Bounding an observable with 2-RDM conditions: 6 electrons in 6 orbitals of triplet meta-benzyne with its C6–H10 bond stretched to 1.45 Å

Triplet meta-benzyne (C₆H₄, SMILES [c]1c[c]ccc1, with its heavy atoms numbered from the left), with its C6–H10 bond stretched from 1.08 to 1.45 Å. Bond lengths in Å: C1–C2, C2–C3, C1–C6 1.37. We keep 6 electrons in 6 delocalized ROHF/6-31G orbitals of the triplet, named by their main parts, and freeze the other 34. Filled in the mean field: 1 = σ(C6–H10), 2 = π(C1–C2–C3). Half filled: 3 = sp(C1) + sp(C3), 4 = sp(C1) − sp(C3). Empty: 5 = π*(C2–C1–C6), 6 = σ*(C6–H10).

H = Σ h_pq E_pq + ½ Σ (pq|rs)(E_pq E_rs − δ_qr E_ps), where E_pq = a_p†a_q + b_p†b_q, and a and b annihilate up and down electrons. Our bounds are for this finite model, defined by these rounded integrals, with h_pq = h_qp, (pq|rs) = (qp|rs) = (rs|pq) and all others zero. Repulsion integrals under 5 were replaced by their mean field. All energies are in millihartree.
h11 = −1883, h22 = −1793, h33 = −1690, h44 = −1625, h55 = −1541, h66 = −1376, h13 = −23, h14 = −34, h16 = −134, h25 = 62, h34 = −116, h36 = 8, h46 = −2
(11|11) = 571, (11|22) = 182, (11|33) = 193, (11|44) = 201, (11|55) = 282, (11|66) = 563, (22|22) = 398, (22|33) = 316, (22|44) = 313, (22|55) = 350, (22|66) = 185, (33|33) = 400, (33|44) = 396, (33|55) = 328, (33|66) = 196, (44|44) = 398, (44|55) = 328, (44|66) = 204, (55|55) = 445, (55|66) = 290, (66|66) = 594
(14|14) = 6, (15|15) = 9, (16|16) = 161, (23|23) = 10, (24|24) = 8, (25|25) = 69, (34|34) = 205, (35|35) = 17, (45|45) = 13, (46|46) = 6, (56|56) = 9
(11|13) = −19, (11|14) = −25, (11|16) = 13, (11|25) = −31, (11|34) = 58, (11|36) = 8, (11|46) = 23, (22|13) = 10, (22|14) = 13, (22|16) = 30, (22|25) = 37, (22|36) = −7, (22|46) = −13, (33|13) = 12, (33|14) = 17, (33|16) = 30, (33|25) = −21, (33|36) = −13, (33|46) = −19, (44|13) = 11, (44|14) = 17, (44|16) = 30, (44|25) = −23, (44|36) = −13, (44|46) = −19, (55|13) = 13, (55|14) = 15, (55|16) = 67, (55|25) = −42, (55|34) = 105, (55|36) = −14, (55|46) = −15, (66|13) = −19, (66|14) = −25, (66|16) = 6, (66|25) = −31, (66|34) = 59, (66|36) = 10, (66|46) = 26
(13|16) = 7, (13|34) = 10, (14|16) = 14, (14|34) = 7, (15|56) = 8, (16|25) = −8, (16|34) = 9, (16|36) = −11, (16|46) = −15, (23|35) = −8, (23|45) = −7, (24|35) = −7, (24|45) = −6, (25|34) = −56, (25|36) = 5, (34|36) = −15, (34|46) = −10, (35|45) = 14, (36|46) = 5

We want two-sided bounds on A = E41, the one-electron density matrix element between σ(C6–H10) and orbital 4, in the lowest triplet. Which conditions matter for it? The variational 2-RDM (two-electron reduced density matrix) lower bound, or bootstrap, is a semidefinite program. Its unknowns are the one- and two-body moments (expectation values), and it minimizes ⟨H⟩ under conditions that the true state meets. The moments that it finds, the minimizer, need not be those of any state. They can be taken real, and averaged over spin rotations and the changes of orbitals' signs that leave H unchanged. For an open shell, averaging over rotations makes the program smaller but the bound weaker. We start with the sum rules ⟨N⟩ = 6, ⟨E_pq N⟩ = 6⟨E_pq⟩ and ⟨S²⟩ = 2, and with ⟨O†O⟩ ≥ 0 for every O that removes two electrons (the P condition), adds two (Q) or moves one (G). To bound A, we minimize ⟨A⟩ or ⟨−A⟩ instead, with the ceiling ⟨H⟩ ≤ −6787.87, which is just above the energy of CI in the configurations 221100, 021102, 201120, 211110, 212010, 021201, 121002, 210210, 120102, 111111, 022101 and 001122. We build several such CI states with the help of the exact eigenvector, and pick one with a small error. At each step we try further conditions, going on to larger ones, up to a limit, if none gains much. We shortlist them by their results, and from that list keep the cheapest that narrows the range at least three quarters as much as the best. Tables also give the gain in the energy bound.

For orbital 1, say, n1 = E11, m1 = 2 − n1, q1 = n1 − 1, S1 is its spin, and z1, s1 and d1 project on zero, single and double occupation. A configuration lists the number of electrons in each orbital. We compare with a trial state, here the lowest triplet eigenvector, at −6788.113. Its main configurations, with their weights rounded down, are 221100 96.8%, 021102 2.1%, 201120 0.52%, 211110 0.18%, 212010 0.05%, 021201 0.03%. Numbers are computed in floating point unless they are called proved. Proved bounds are rounded outwards. Unproved energies and gains can be off by 1 in their last digit, as we round them so that they add up. Working uses the printed numbers, an expectation value given without working uses the unrounded moments, and a 0 may be a small number rounded.

The trial state has ⟨A⟩ = −0.0037. Adding λA to H, made Hermitian, would change its energy by λ⟨A⟩ − ½χλ² to second order, with χ = 0.916 per hartree. So actual states with a small extra energy g can shift ⟨A⟩ by about √(2χg). P, Q and G bound the energy by −6790.452, which is g = 2.582 below the ceiling, and that suggests a range of ±0.0688. Diagonalizing H + λA for all λ shows that actual triplet states within that g shift it by −0.0685 and +0.0687 at most.

Step 1. The range is −0.0766 to 0.0680, a width of 0.1446. We always look at the end that is further from the trial state's value. Here that is the lower end, the minimizer of ⟨A⟩. We show a few of the moments, rounded, in units of 10⁻⁴. We mostly pick ones that differ a lot from the trial state's, or that A or a test below depends on.
moment | meaning | trial state | minimizer
s3 | orbital 3 singly occupied | 9988 | 9725
s4 | orbital 4 singly occupied | 9984 | 9708
S1·S4 | spin correlation of σ(C6–H10) and orbital 4 | 1 | 61
S4·S6 | spin correlation of orbital 4 and σ*(C6–H10) | 0 | 60
E41 | an electron from σ(C6–H10) to orbital 4 | −37 | −766
E43² | a pair from orbital 3 to orbital 4 | −8 | −197
E41n4 | an electron from σ(C6–H10) to orbital 4, times electrons in orbital 4 | −64 | −777
Against the trial state, the minimizer changes the terms of H that move no electrons by +11.30. Among the others, it saves most on moving a pair from orbital 3 to orbital 4 (−3.86), then a pair from π(C1–C2–C3) to π*(C2–C1–C6) (−2.03).

In the first two steps we search separately for broken equations ⟨[H, E_pq]⟩ = 0, and may reserve a numbered test for one of them, even if other kinds of test promise more. To find the other numbered tests, we scan thousands of simple inequalities at the minimizer, and pick a few that it breaks, favouring short ones with a large estimated gain.

(1) An eigenstate's energy doesn't change to first order when σ(C6–H10) is rotated into orbital 4, so ⟨[H, E41]⟩ = 0. We write out the commutator's largest terms, with the moments as plain numbers, and add the others last.
⟨[H, E41]⟩ = ⟨357 E41 − 21 + 17 s4 + 185 E41n4 + 20 S3·S4 − 155 E61E64 − 15 E61² + …⟩ = 357(−0.0766) − 21 + 17(0.9708) + 185(−0.0777) + 20(0.2418) − 155(0.0306) − 15(−0.2951) + 6.35 ≈ −35.35, which is impossible.

(2) While orbital 4 holds one electron, the other orbitals have spin ½ or 3/2, to make 1 in all. Then S4·S = ½(S² + S4² − (S − S4)²) is 1 or −½. So S4·S ≤ s4.
⟨S4·S⟩ = ⟨¾ s4 + S1·S4 + S2·S4 + S3·S4 + S4·S5 + S4·S6⟩ = ¾(9708) + 61 + 4 + 2418 + 16 + 60 = 9840
⟨s4 − S4·S⟩ = 9708 − 9840 = −132, which is impossible. The trial state gives 6.2.

(3) An odd number of electrons in σ(C6–H10), orbital 4 and σ*(C6–H10) leaves a net spin. With Y = m1 − q4 − n6 and T = S1 − S4 + S6, Y + 2Tz is odd, so its square is at least 1, and averaging over rotations gives 3Y² + 4T² ≥ 3.
⟨Y²⟩ = ⟨1 + m1 + n6 + 2 z1 − s4 + 2 d6 − 2 m1q4 − 2 m1n6 + 2 q4n6⟩ = 10000 + 549 + 476 + 2(238) − 9708 + 2(234) − 2(78) − 2(946) + 2(25) = 263
⟨T²⟩ = ⟨¾ s1 + ¾ s4 + ¾ s6 − 2 S1·S4 + 2 S1·S6 − 2 S4·S6⟩ = ¾(72) + ¾(9708) + ¾(9) − 2(61) + 2(−1) − 2(60) ≈ 7098
⟨3Y² + 4T² − 3⟩ = 3(263) + 4(7098) − 30000 = −819, which is impossible. The trial state gives 19.6.

Erdahl's T1 condition is ⟨O†O + OO†⟩ ≥ 0 for any sum O of products of three annihilators. The three-body terms cancel. T2 is like T1, but for products of a creator followed by two annihilators. T2′ extends T2 by letting each of its two squares add its own single annihilators, on any of the same orbitals, to O. Braces limit O to some orbitals. Doublet or quartet limits O to that spin. We can ask that a few orbitals have a positive reduced density matrix, with only the electron numbers and spins that the other orbitals can complete. Its higher moments are new unknowns, shared with any other condition on those orbitals. The Brillouin conditions are ⟨[H, E_pq]⟩ = 0, which holds in any eigenstate.
A condition's cost is its number of Lagrange multipliers: one for an equation or inequality, and r(r + 1)/2 for each spin block with r rows, which makes 2034 for P, Q and G.
To search for good orbitals for a type of condition, we estimate the gains of many choices for the end that we look at, solve with up to three of the most promising, and list the best for that end. Other candidates may just take the orbitals of a numbered test. In all we solve with 13 conditions, and list 7.
condition | cost | energy gain | least ⟨A⟩ | greatest ⟨A⟩ | width
(1) alone | 1 | 0.000 | −0.0360 | 0.0307 | 0.0667
(2) for every choice of orbitals | 6 | 0.261 | −0.0729 | 0.0651 | 0.1380
Brillouin conditions | 15 | 0.000 | −0.0345 | 0.0300 | 0.0645
quartet T2 on {2,3,5} | 45 | 0.107 | −0.0751 | 0.0665 | 0.1416
T2′ on {1,4} | 81 | 0.062 | −0.0759 | 0.0678 | 0.1437
density matrix of {1,4,6} | 103 | 0.270 | −0.0728 | 0.0625 | 0.1353
quartet T1 | 210 | 0.127 | −0.0755 | 0.0656 | 0.1411
The Brillouin conditions close 0% of the energy gap, but 55% of the range. We keep (1) alone.

Step 2. We look at the upper end, the minimizer of ⟨−A⟩.
moment | meaning | trial state | minimizer
d6 | σ*(C6–H10) doubly occupied | 225 | 253
S1·S4 | spin correlation of σ(C6–H10) and orbital 4 | 1 | −93
S3·S6 | spin correlation of orbital 3 and σ*(C6–H10) | 1 | 110
E41 | an electron from σ(C6–H10) to orbital 4 | −37 | 307
E52² | a pair from π(C1–C2–C3) to π*(C2–C1–C6) | −1458 | −1797

(4) The spin of orbital 3 can couple to σ*(C6–H10) only while that holds one electron, and S3·S6 is −¾ in a singlet and ¼ in a triplet. So S3·S6 ≤ ¼ s6.
⟨¼ s6 − S3·S6⟩ = ¼(23) − 110 ≈ −104, which is impossible. The trial state gives 0.9.

(5) Let T = S5 + S6, the spin of π*(C2–C1–C6) and σ*(C6–H10), and R = S − T. They must couple to spin 1, so T·S = ½(S² + T² − R²) is 0 if T² = 0, and otherwise has these ranges: T² = ¾, −½ to 1; T² = 2, −1 to 2. So 4 T² − 3 T·S ≥ 0.
⟨T²⟩ = ⟨¾ s5 + ¾ s6 + 2 S5·S6⟩ = ¾(7) + ¾(23) + 2(−1) = 20.5
⟨T·R⟩ = ⟨S1·S5 + S2·S5 + S3·S5 + S4·S5 + S1·S6 + S2·S6 + S3·S6 + S4·S6⟩ = 0 + (−4) + 15 + 22 + 0 + 0 + 110 + 49 = 192
With T·S = T² + T·R, ⟨4 T² − 3 T·S⟩ = ⟨T² − 3 T·R⟩ = 20.5 − 3(192) = −555.5, which is impossible. The trial state gives 11.1.

Three sets in braces give the orbitals for each of O's three factors.
We solve with 16 conditions, and list 9.
condition | cost | energy gain | least ⟨A⟩ | greatest ⟨A⟩ | width
(5) alone | 1 | 0.090 | −0.0353 | 0.0285 | 0.0638
(4) alone | 1 | 0.024 | −0.0356 | 0.0296 | 0.0652
density matrix of {3,6} | 15 | 0.027 | −0.0354 | 0.0295 | 0.0649
(5) for every choice of orbitals | 15 | 0.300 | −0.0348 | 0.0278 | 0.0626
Brillouin conditions | 15 | 0.000 | −0.0345 | 0.0300 | 0.0645
density matrix of {1,4,6} | 103 | 0.270 | −0.0340 | 0.0258 | 0.0598
T2′ on {1,3,4}†{1,6}{1,6} | 216 | 0.343 | −0.0342 | 0.0273 | 0.0615
T1 on {2,3,4,5} | 220 | 0.973 | −0.0273 | 0.0235 | 0.0508
T2 on {1,3,4}†{2,6}{1,2,5} | 681 | 0.604 | −0.0332 | 0.0250 | 0.0582
The Brillouin conditions close 0% of the energy gap, and 3% of the range. We keep T1 on {2,3,4,5}.

Step 3. We look at the upper end, the minimizer of ⟨−A⟩.
moment | meaning | trial state | minimizer
q3n5 | excess electrons in orbital 3 times electrons in π*(C2–C1–C6) | 2 | 106
S3·S6 | spin correlation of orbital 3 and σ*(C6–H10) | 1 | 98
S4·S6 | spin correlation of orbital 4 and σ*(C6–H10) | 0 | 62
E41 | an electron from σ(C6–H10) to orbital 4 | −37 | 235
E43 | an electron from orbital 3 to orbital 4 | 0 | −44

(6) An odd number of electrons in π(C1–C2–C3), orbital 3 and π*(C2–C1–C6) leaves a net spin. With Y = m2 + q3 − n5 and T = S2 + S3 + S5 − 2 S6, Y + 2Tz is odd, so 3Y² + 4T² ≥ 3.
⟨Y²⟩ = ⟨1 + m2 + n5 + 2 z2 − s3 + 2 d5 + 2 m2q3 − 2 m2n5 − 2 q3n5⟩ = 10000 + 177 + 163 + 2(74) − 9923 + 2(77) + 2(106) − 2(312) − 2(106) = 95
⟨T²⟩ = ⟨¾ s2 + ¾ s3 + ¾ s5 + 3 s6 + 2 S2·S3 + 2 S2·S5 − 4 S2·S6 + 2 S3·S5 − 4 S3·S6 − 4 S5·S6⟩ = ¾(28) + ¾(9923) + ¾(9) + 3(19) + 2(−16) + 2(−2) − 4(5) + 2(−2) − 4(98) − 4(1) = 7071
⟨3Y² + 4T² − 3⟩ = 3(95) + 4(7071) − 30000 = −1431, which is impossible. The trial state gives 191.

(7) This tests the amplitude for moving an electron from orbital 3 to orbital 4 with the T2 operators u = E36a1 and v = E46a1, writing (u,v) for ⟨u†v + vu†⟩.
(u,u) = ⟨½ m1 + ½ n6 + ½ m1q3 − ½ m1n6 − ½ q3n6 − 2 S3·S6⟩ = ½(504) + ½(513) + ½(−63) − ½(978) − ½(−67) − 2(98) = −174.5, which is already impossible
(v,v) = ⟨½ m1 + ½ n6 + ½ m1q4 − ½ m1n6 − ½ q4n6 − 2 S4·S6⟩ = ½(504) + ½(513) + ½(107) − ½(978) − ½(90) − 2(62) = −96, which is already impossible
(u,v) = ⟨½ E43m1 + E63E46⟩ = ½(10) + 72 = 77
For O = u − v, (O,O) = −174.5 + (−96) − 2(77) = −424.5, which is impossible. The trial state gives 9.1.

The stability condition is ⟨[O†, [H, O]]⟩ ≥ 0 for every combination O of the E_pq, which keeps N and S and so can't lower the energy.
We solve with 13 conditions, and list 8.
condition | cost | energy gain | least ⟨A⟩ | greatest ⟨A⟩ | width
(6) alone | 1 | 0.005 | −0.0271 | 0.0223 | 0.0494
(7) with any coefficients | 3 | 0.056 | −0.0267 | 0.0214 | 0.0481
Brillouin conditions | 15 | 0.002 | −0.0266 | 0.0232 | 0.0498
doublet T2 on {1,3,4}†{1}{6} | 21 | 0.472 | −0.0257 | 0.0190 | 0.0447
T1 on {1,3,4,6} | 220 | 0.745 | −0.0224 | 0.0147 | 0.0371
T2′ on {1,3,4,6}†{6}{1,4} | 336 | 0.578 | −0.0243 | 0.0179 | 0.0422
stability condition | 666 | 0.000 | −0.0273 | 0.0235 | 0.0508
density matrix of {1,3,4,6} | 813 | 0.887 | −0.0200 | 0.0128 | 0.0328
We keep T1 on {1,3,4,6}.

Step 4. We look at the lower end, the minimizer of ⟨A⟩. The unit is now 10⁻⁵.
moment | meaning | trial state | minimizer
m1m2 | holes in σ(C6–H10) times holes in π(C1–C2–C3) | 76 | 1364
m1n6 | holes in σ(C6–H10) times electrons in σ*(C6–H10) | 9008 | 9474
S5·S6 | spin correlation of π*(C2–C1–C6) and σ*(C6–H10) | 0 | 88
E41 | an electron from σ(C6–H10) to orbital 4 | −373 | −2237
E61² | a pair from σ(C6–H10) to σ*(C6–H10) | −29308 | −29879

(8) W = S4·S6 − 3 S5·S6 vanishes unless σ*(C6–H10) has an unpaired electron. If only orbital 4 has one too, W ≥ −¾, and if only 5 has, W ≥ −¾. If both have, W is −½ in the quartet and ½ ± ½√13 in the doublets. So, rounding down, W ≥ −(11/8) s6.
⟨(11/8) s6 + S4·S6 − 3 S5·S6⟩ = (11/8)(152) + (−66) − 3(88) = −121, which is impossible. The trial state gives 98.

(9) X = m1 − n6, or 2 less the electrons in σ(C6–H10) and σ*(C6–H10), takes integer values, so X² ≥ X.
⟨X⟩ = ⟨m1 − n6⟩ = 4966 − 4773 = 193
⟨X²⟩ = ⟨m1 + n6 + 2 z1 + 2 d6 − 2 m1n6⟩ = 4966 + 4773 + 2(2382) + 2(2311) − 2(9474) = 177
⟨½X(X − 1)⟩ = ½(177) − ½(193) = −8, which is impossible. The trial state gives 57.

We solve with 19 conditions, and list 10. From a long list like this one we also drop some at random, but never the best of all for that end.
condition | cost | energy gain | least ⟨A⟩ | greatest ⟨A⟩ | width
(8) alone | 1 | 0.000 | −0.0223 | 0.0147 | 0.0370
Brillouin conditions | 15 | 0.004 | −0.0217 | 0.0143 | 0.0360
density matrix of {1,6} | 15 | 0.000 | −0.0223 | 0.0147 | 0.0370
(9) for every choice of orbitals | 15 | 0.000 | −0.0223 | 0.0147 | 0.0370
density matrix of {4,5,6} | 103 | 0.002 | −0.0223 | 0.0145 | 0.0368
density matrices of {1,2,4}, {1,2,5}, {1,2,6} and {1,4,5} | 412 | 0.171 | −0.0198 | 0.0121 | 0.0319
stability condition | 666 | 0.000 | −0.0224 | 0.0147 | 0.0371
T1 on {1,3,4}{2,5,6}{1,2,4,5,6} | 1497 | 0.215 | −0.0192 | 0.0123 | 0.0315
all of T1 | 2695 | 0.393 | −0.0165 | 0.0092 | 0.0257
T2 on {1,2,3,4,5,6}†{1,2,6}{2,5,6} | 4236 | 0.220 | −0.0188 | 0.0114 | 0.0302
We keep all of T1.

For comparison, we add whole conditions to P, Q and G in place of ours.
condition | cost | energy gap | width | width with the Brillouin conditions too
all of T1 | 2695 | 0.228 | 0.0601 | 0.0248
all of T2′ | 30201 | 0.029 | 0.0447 | 0.0165

For the member of the multiplet with Sz = S, which S₊ annihilates, instead of the average over rotations, P, Q and G alone would cost 5772 and leave an energy gap of 0.189.

For the conditions that we kept, the Lagrange multipliers write A and −A as constants plus terms with nonnegative expectation values (sum-of-squares certificates, too long to print). Rounding them and the trial state, checking in exact arithmetic and rounding the result outwards proves −0.0166 ≤ ⟨A⟩ ≤ 0.0093.